Testing the correlations of five spins 1/2

Let Cᵢⱼ = 4⟨Sᵢ·Sⱼ⟩, with ħ = 1. Does any state have these values?
  (a) C₁₂ = −0.3, C₁₃ = −0.8, C₁₄ = −1.7, C₁₅ = −0.6, C₂₃ = −1.9, C₂₄ = −0.6, C₂₅ = −0.3, C₃₄ = −0.3, C₃₅ = −0.8, C₄₅ = −0.7
  (b) C₁₂ = −1.3, C₁₃ = −1.3, C₁₄ = −0.7, C₁₅ = −0.1, C₂₃ = −0.4, C₂₄ = −0.3, C₂₅ = −0.7, C₃₄ = −0.3, C₃₅ = −0.1, C₄₅ = −1
  (c) C₁₂ = −0.6, C₁₃ = −0.5, C₁₄ = −2.2, C₁₅ = −0.1, C₂₃ = −0.4, C₂₄ = −0.2, C₂₅ = −2.3, C₃₄ = −0.2, C₃₅ = −0.3, C₄₅ = −0.5

(a) Each lies in a pair's range, [−3, 1]. The total spin S of a group fixes Σ Sᵢ·Sⱼ over its pairs at [S(S+1) − Σ s(s+1)]/2, and two groups with largest spins a ≥ b have a scalar product of at least −b(a + 1). So sums of C have floors, which the tables test on each group of sites.

For three sites, the sum over all pairs is at least 4·(3/4 − 3·(3/4))/2, at S = 1/2. The sum from each site in turn to the rest, such as C₁₂ + C₁₃, is at least 4·(−1/2)·2.
sites | all pairs ≥ −3 | each site with the rest ≥ −4
1 2 3 | −3 | −1.1, −2.2, −2.7
1 2 4 | −2.6 | −2, −0.9, −2.3
1 2 5 | −1.2 | −0.9, −0.6, −0.9
1 3 4 | −2.8 | −2.5, −1.1, −2
1 3 5 | −2.2 | −1.4, −1.6, −1.4
1 4 5 | −3 | −2.3, −2.4, −1.3
2 3 4 | −2.8 | −2.5, −2.2, −0.9
2 3 5 | −3 | −2.2, −2.7, −1.1
2 4 5 | −1.6 | −0.9, −1.3, −1
3 4 5 | −1.8 | −1.1, −1, −1.5

For four sites, the sum over all pairs is at least 4·(0 − 4·(3/4))/2, at S = 0. The sum from each site in turn to the rest, such as C₁₂ + C₁₃ + C₁₄, is at least 4·(−1/2)·(5/2). The three ways of splitting them into two pairs give sums such as C₁₃ + C₁₄ + C₂₃ + C₂₄, of at least 4·(−1)·2.
sites | all pairs ≥ −6 | each site with the rest ≥ −5 | two against two ≥ −8
1 2 3 4 | −5.6 | −2.8, −2.8, −3, −2.6 | −5, −4.2, −2
1 2 3 5 | −4.7 | −1.7, −2.5, −3.5, −1.7 | −3.6, −3.6, −2.2
1 2 4 5 | −4.2 | −2.6, −1.2, −3, −1.6 | −3.2, −2.2, −3
1 3 4 5 | −4.9 | −3.1, −1.9, −2.7, −2.1 | −3.4, −2.4, −4
2 3 4 5 | −4.6 | −2.8, −3, −1.6, −1.8 | −2, −3.2, −4

For five sites, the sum over all pairs is at least 4·(3/4 − 5·(3/4))/2, at S = 1/2. The sum from each site in turn to the rest, such as C₁₂ + C₁₃ + C₁₄ + C₁₅, is at least 4·(−1/2)·3.
sites | all pairs ≥ −6 | each site with the rest ≥ −6
1 2 3 4 5 | −8 | −3.4, −3.1, −3.8, −3.3, −2.4

So no state has them: C₁₂ + C₁₃ + C₁₄ + C₁₅ + C₂₃ + C₂₄ + C₂₅ + C₃₄ + C₃₅ + C₄₅ = −0.3 − 0.8 − 1.7 − 0.6 − 1.9 − 0.6 − 0.3 − 0.3 − 0.8 − 0.7 = −8 is 33% beyond its floor.

(b) Each lies in a pair's range, [−3, 1].

sites | all pairs ≥ −3 | each site with the rest ≥ −4
1 2 3 | −3 | −2.6, −1.7, −1.7
1 2 4 | −2.3 | −2, −1.6, −1
1 2 5 | −2.1 | −1.4, −2, −0.8
1 3 4 | −2.3 | −2, −1.6, −1
1 3 5 | −1.5 | −1.4, −1.4, −0.2
1 4 5 | −1.8 | −0.8, −1.7, −1.1
2 3 4 | −1 | −0.7, −0.7, −0.6
2 3 5 | −1.2 | −1.1, −0.5, −0.8
2 4 5 | −2 | −1, −1.3, −1.7
3 4 5 | −1.4 | −0.4, −1.3, −1.1

sites | all pairs ≥ −6 | each site with the rest ≥ −5 | two against two ≥ −8
1 2 3 4 | −4.3 | −3.3, −2, −2, −1.3 | −2.7, −2.7, −3.2
1 2 3 5 | −3.9 | −2.7, −2.4, −1.8, −0.9 | −2.5, −1.9, −3.4
1 2 4 5 | −4.1 | −2.1, −2.3, −2, −1.8 | −1.8, −2.7, −3.7
1 3 4 5 | −3.5 | −2.1, −1.7, −2, −1.2 | −1.2, −2.7, −3.1
2 3 4 5 | −2.8 | −1.4, −0.8, −1.6, −1.8 | −1.4, −2.4, −1.8

sites | all pairs ≥ −6 | each site with the rest ≥ −6
1 2 3 4 5 | −6.2 | −3.4, −2.7, −2.1, −2.3, −1.9

So no state has them: C₁₂ + C₁₃ + C₁₄ + C₁₅ + C₂₃ + C₂₄ + C₂₅ + C₃₄ + C₃₅ + C₄₅ = −1.3 − 1.3 − 0.7 − 0.1 − 0.4 − 0.3 − 0.7 − 0.3 − 0.1 − 1 = −6.2 is 3.3% beyond its floor.

(c) Each lies in a pair's range, [−3, 1].

sites | all pairs ≥ −3 | each site with the rest ≥ −4
1 2 3 | −1.5 | −1.1, −1, −0.9
1 2 4 | −3 | −2.8, −0.8, −2.4
1 2 5 | −3 | −0.7, −2.9, −2.4
1 3 4 | −2.9 | −2.7, −0.7, −2.4
1 3 5 | −0.9 | −0.6, −0.8, −0.4
1 4 5 | −2.8 | −2.3, −2.7, −0.6
2 3 4 | −0.8 | −0.6, −0.6, −0.4
2 3 5 | −3 | −2.7, −0.7, −2.6
2 4 5 | −3 | −2.5, −0.7, −2.8
3 4 5 | −1 | −0.5, −0.7, −0.8

sites | all pairs ≥ −6 | each site with the rest ≥ −5 | two against two ≥ −8
1 2 3 4 | −4.1 | −3.3, −1.2, −1.1, −2.6 | −3.3, −3.4, −1.5
1 2 3 5 | −4.2 | −1.2, −3.3, −1.2, −2.7 | −3.3, −1.4, −3.7
1 2 4 5 | −5.9 | −2.9, −3.1, −2.9, −2.9 | −4.8, −1.4, −5.6
1 3 4 5 | −3.8 | −2.8, −1, −2.9, −0.9 | −2.8, −1.3, −3.5
2 3 4 5 | −3.9 | −2.9, −0.9, −0.9, −3.1 | −3, −3.4, −1.4

sites | all pairs ≥ −6 | each site with the rest ≥ −6
1 2 3 4 5 | −7.3 | −3.4, −3.5, −1.4, −3.1, −3.2

So no state has them: C₁₂ + C₁₃ + C₁₄ + C₁₅ + C₂₃ + C₂₄ + C₂₅ + C₃₄ + C₃₅ + C₄₅ = −0.6 − 0.5 − 2.2 − 0.1 − 0.4 − 0.2 − 2.3 − 0.2 − 0.3 − 0.5 = −7.3 is 22% beyond its floor.